The saturation field of a Heisenberg magnet on the infinite trellis lattice

Site i has spin sᵢ and spin vector Sᵢ (ħ = 1), for which its name also stands. Letters name the sites of a cell, subscripts give the cell's coordinates, and H is the sum of h over all translations. When −BΣᵢ Sᵢᶻ is added, the fully polarized state is a ground state exactly when B ≥ B*. Enclose B* for
  (a) h = a₀₀·a₁₀ + b₀₀·b₁₀ + a₀₀·b₀₀ + a₀₁·b₀₀ + a₁₁·b₀₀, with all spins 5/2
  (b) h = 3a₀₀·a₁₀ + 3b₀₀·b₁₀ + 4a₀₀·b₀₀ + 4a₀₁·b₀₀ + 4a₁₁·b₀₀, with all spins 1/2
  (c) h = a₀₀·a₁₀ + b₀₀·b₁₀ + 2a₀₀·b₀₀ + a₀₁·b₀₀ + a₁₁·b₀₀, with all spins 1/2
  (d) h = 2a₀₀·a₁₀ + 2b₀₀·b₁₀ + a₀₀·b₀₀ + a₀₁·b₀₀ + a₁₁·b₀₀, with all spins 1

Bounds are rounded outwards (lower ones down, upper ones up). Percentages come from the rounded numbers as printed.

(a) Put nᵢ = sᵢ − Sᵢᶻ ≥ 0 and let J be the couplings. Counted from the polarized state, the energy is Σ Jnᵢnⱼ + Σ (B − Σⱼ Jsⱼ)nᵢ plus the transverse exchange. With |A|² = A†A, that exchange is the cross part of W/2, where
  W = |a₀₀⁺ + b₀₀⁺|² + (1/4)|2b₀₀⁺ + 2b₁₀⁺ + a₁₁⁺|² + (1/4)|b₀₀⁺ + 2a₀₁⁺ + 2a₁₁⁺|² + translates.
The rest of W is Σ κᵢSᵢ⁻Sᵢ⁺, and Sᵢ⁻Sᵢ⁺ = nᵢ(2sᵢ + 1 − nᵢ) ≤ 2sᵢnᵢ. Both W and Σ Jnᵢnⱼ are nonnegative and can be dropped. So no number of flips lowers the energy once B ≥ Σⱼ Jsⱼ + κᵢsᵢ at every site:
site | Σⱼ Jsⱼ | κᵢ | field
a | 25/2 | 1 + 1/4 + 1 + 1 = 13/4 | 165/8
b | 25/2 | 1 + 1 + 1 + 1/4 = 13/4 | 165/8
So B* ≤ 165/8.

One magnon, made by Σ uᵢSᵢ⁻, lowers the energy if B < Σ Jsᵢsⱼ(uᵢ − uⱼ)²/Σ sᵢuᵢ². With u = (1, −1), changing sign from cell to cell along x,
  B* ≥ [25·2²]/[5·1²] = 20.

Hence 20 ≤ B* ≤ 20.625, a gap of 3.1% of the lower bound.

(b) Now
  W = 4|a₀₀⁺ + b₀₀⁺|² + (1/3)|3b₀₀⁺ + 3b₁₀⁺ + 2a₁₁⁺|² + (1/3)|2b₀₀⁺ + 3a₀₁⁺ + 3a₁₁⁺|² + translates.
It is enough that B reach these fields:
site | Σⱼ Jsⱼ | κᵢ | field
a | 9 | 4 + 4/3 + 3 + 3 = 34/3 | 44/3
b | 9 | 4 + 3 + 3 + 4/3 = 34/3 | 44/3
So B* ≤ 44/3.

With u = (1, −1), changing sign from cell to cell along x,
  B* ≥ [(7/2)·2²]/[1²] = 14.

Hence 14 ≤ B* ≤ 14.6667, a gap of 4.8% of the lower bound.

(c) Now
  W = 2|a₀₀⁺ + b₀₀⁺|² + (1/4)|2b₀₀⁺ + 2b₁₀⁺ + a₁₁⁺|² + (1/4)|b₀₀⁺ + 2a₀₁⁺ + 2a₁₁⁺|² + translates.
It is enough that B reach these fields:
site | Σⱼ Jsⱼ | κᵢ | field
a | 3 | 2 + 1/4 + 1 + 1 = 17/4 | 41/8
b | 3 | 2 + 1 + 1 + 1/4 = 17/4 | 41/8
So B* ≤ 41/8.

With u = (1, −1), changing sign from cell to cell along x,
  B* ≥ [(5/4)·2²]/[1²] = 5.

Hence 5 ≤ B* ≤ 5.125, a gap of 2.5% of the lower bound.

(d) Now
  W = (1/2)|a₀₀⁺ + a₁₀⁺|² + (1/2)|b₀₀⁺ + b₁₀⁺|² + |a₀₀⁺ + b₀₀⁺|² + (1/6)|3b₀₀⁺ + 3b₁₀⁺ + a₁₁⁺|² + (1/6)|b₀₀⁺ + 3a₀₁⁺ + 3a₁₁⁺|² + translates.
It is enough that B reach these fields:
site | Σⱼ Jsⱼ | κᵢ | field
a | 7 | 1/2 + 1/2 + 1 + 1/6 + 3/2 + 3/2 = 31/6 | 73/6
b | 7 | 1/2 + 1/2 + 1 + 3/2 + 3/2 + 1/6 = 31/6 | 73/6
So B* ≤ 73/6.

With u = (1, −1), changing sign from cell to cell along x,
  B* ≥ [6·2²]/[2·1²] = 12.

Hence 12 ≤ B* ≤ 12.1667, a gap of 1.4% of the lower bound.